¹⁰³Sb in the d5/2–g7/2 shell model with a surface delta force, spin 5/2

¹⁰³Sb is modelled as one proton and two neutrons outside an inert ¹⁰⁰Sn core, in the finite basis of the orbits 1d5/2 and 0g7/2 at ε = 0 and 0.2 MeV. They interact only through the surface delta force −4πA δ(Ω₁₂), with all radial integrals set to 1 and A = 0.15 MeV. Bound E, the lowest of the 22 levels with spin I = 5/2.

Bounds are rounded outwards (lower ones down, upper ones up). Gaps come from the printed numbers.

Diagonal elements of the interaction V, in MeV:
d5/2–d5/2, J = 0…5: −0.45, −0.24, −0.10, −0.14, −0.04, −0.21
d5/2–g7/2, J = 1…6: −0.77, −0.28, −0.19, −0.19, −0.08, −0.24 (T = 0) and 0, −0.03, 0, −0.08, 0, −0.21 (T = 1)
g7/2–g7/2, J = 0…7: −0.60, −0.31, −0.14, −0.15, −0.07, −0.14, −0.03, −0.24
Between J = 0 pairs in d5/2, g7/2, V ≈ [−0.45, −0.52; −0.52, −0.60].

Average over all determinants of protons (d5/2)¹, neutrons (d5/2)². Pair counts times means of the unrounded V, isospin 0 then 1, are (7/6)·(−0.193) + (11/6)·(−0.090) for d5/2–d5/2. With Σε = 0, this centroid, taken without regard to spin, is −0.39.

H is the sum over 3 pairs of V + (ε₁ + ε₂)/2, whose lowest eigenvalues, with their (J, T), are at least −0.946 (0, 1), −0.939 (1, 0), −0.235 (5, 0) and −0.227 (1, 0). So E ≥ 3·(−0.946) ≥ −2.84.

Minimizing ⟨H⟩ over two-body density matrices that obey necessary conditions gives a lower bound. Coupled to good angular momentum, the matrix has 43 entries, with ⟨I²⟩ = 35/4 (which fixes the spin only on average) and ⟨T²⟩ ≥ 3/4. D, Q and G require ⟨O†O⟩ ≥ 0 for O = aa, a†a† and a†a, and T1 and T2 require ⟨O†O + OO†⟩ ≥ 0 for a†a†a† and a†a†a, in blocks labelled by the rank and isospin of O. Where a row's optimum clearly violates a block not yet imposed, one is named.
conditions | blocks, largest size | E ≥ | gap | violated eigenvalue | time
D | 14, 3 | −2.09 | 56% | G(1, 0): −0.068 | 20 ms
DQ | 28, 3 | −2.09 | 56% | G(1, 0): −0.068 | 30 ms
DG | 30, 4 | −1.78 | 28% | T2(5/2, 1/2): −0.023 | 30 ms
DQG | 44, 4 | −1.78 | 28% | T2(5/2, 1/2): −0.023 | 40 ms
+T1 | 63, 17 | −1.78 | 28% | T2(5/2, 1/2): −0.023 | 90 ms
+T2 | 84, 49 | −1.75 | 25% | – | 0.5 s
From above, diagonalization (113 states, 20 ms) gives −1.48. So −1.75 ≤ E ≤ −1.48 MeV, with the lower bound from the +T2 row, whose own certificate isn't printed. Gaps to that upper bound are shares of 1.09 MeV, the trial state's gain below the centroid.

In the trial state, the DQG certificate's squares make up its gap of 0.30 MeV (G 87%, D 13%). Of its 16 G blocks, this matters most. Listed, from unrounded values, are the lowest eigenvalue at the DQ optimum, the MeV lost if the block is dropped, its squares' value in the trial state, and the main transitions in its leading square.
block | eigenvalue | loss | value | transitions
(5, 0) | −0.06 | 0.050 | 0.24 | 43% g7/2→d5/2, 25% d5/2→g7/2, 20% g7/2→g7/2

The orbits' occupations (uncertified), and the number of pairs in the fullest J = 0 isotriplet:
optimum | d5/2 | g7/2 | pairs
DQ | 1.20 | 1.80 | 1.50
DQG | 1.65 | 1.35 | 1.28
+T1 | 1.65 | 1.35 | 1.28
+T2 | 1.63 | 1.37 | 1.06
diagonalization | 1.87 | 1.13 | 0.78

The lowest level of each of these spins, with the same H, has these two lower bounds and upper bound:
I | DQG | +T2 | E ≤
1/2 | −1.84 | −1.81 | −0.49
3/2 | −1.82 | −1.80 | −0.84
5/2 | −1.78 | −1.75 | −1.48
7/2 | −1.73 | −1.68 | −1.41
9/2 | −1.67 | −1.58 | −0.64
11/2 | −1.54 | −1.46 | −0.43
13/2 | −1.32 | −1.27 | −0.46
These figures can't order I = 1/2, 3/2, 7/2 or 9/2 against I = 5/2. Above the I = 5/2 level, I = 13/2 lies at 0.21 to 1.29 and I = 11/2 lies at 0.02 to 1.32 MeV.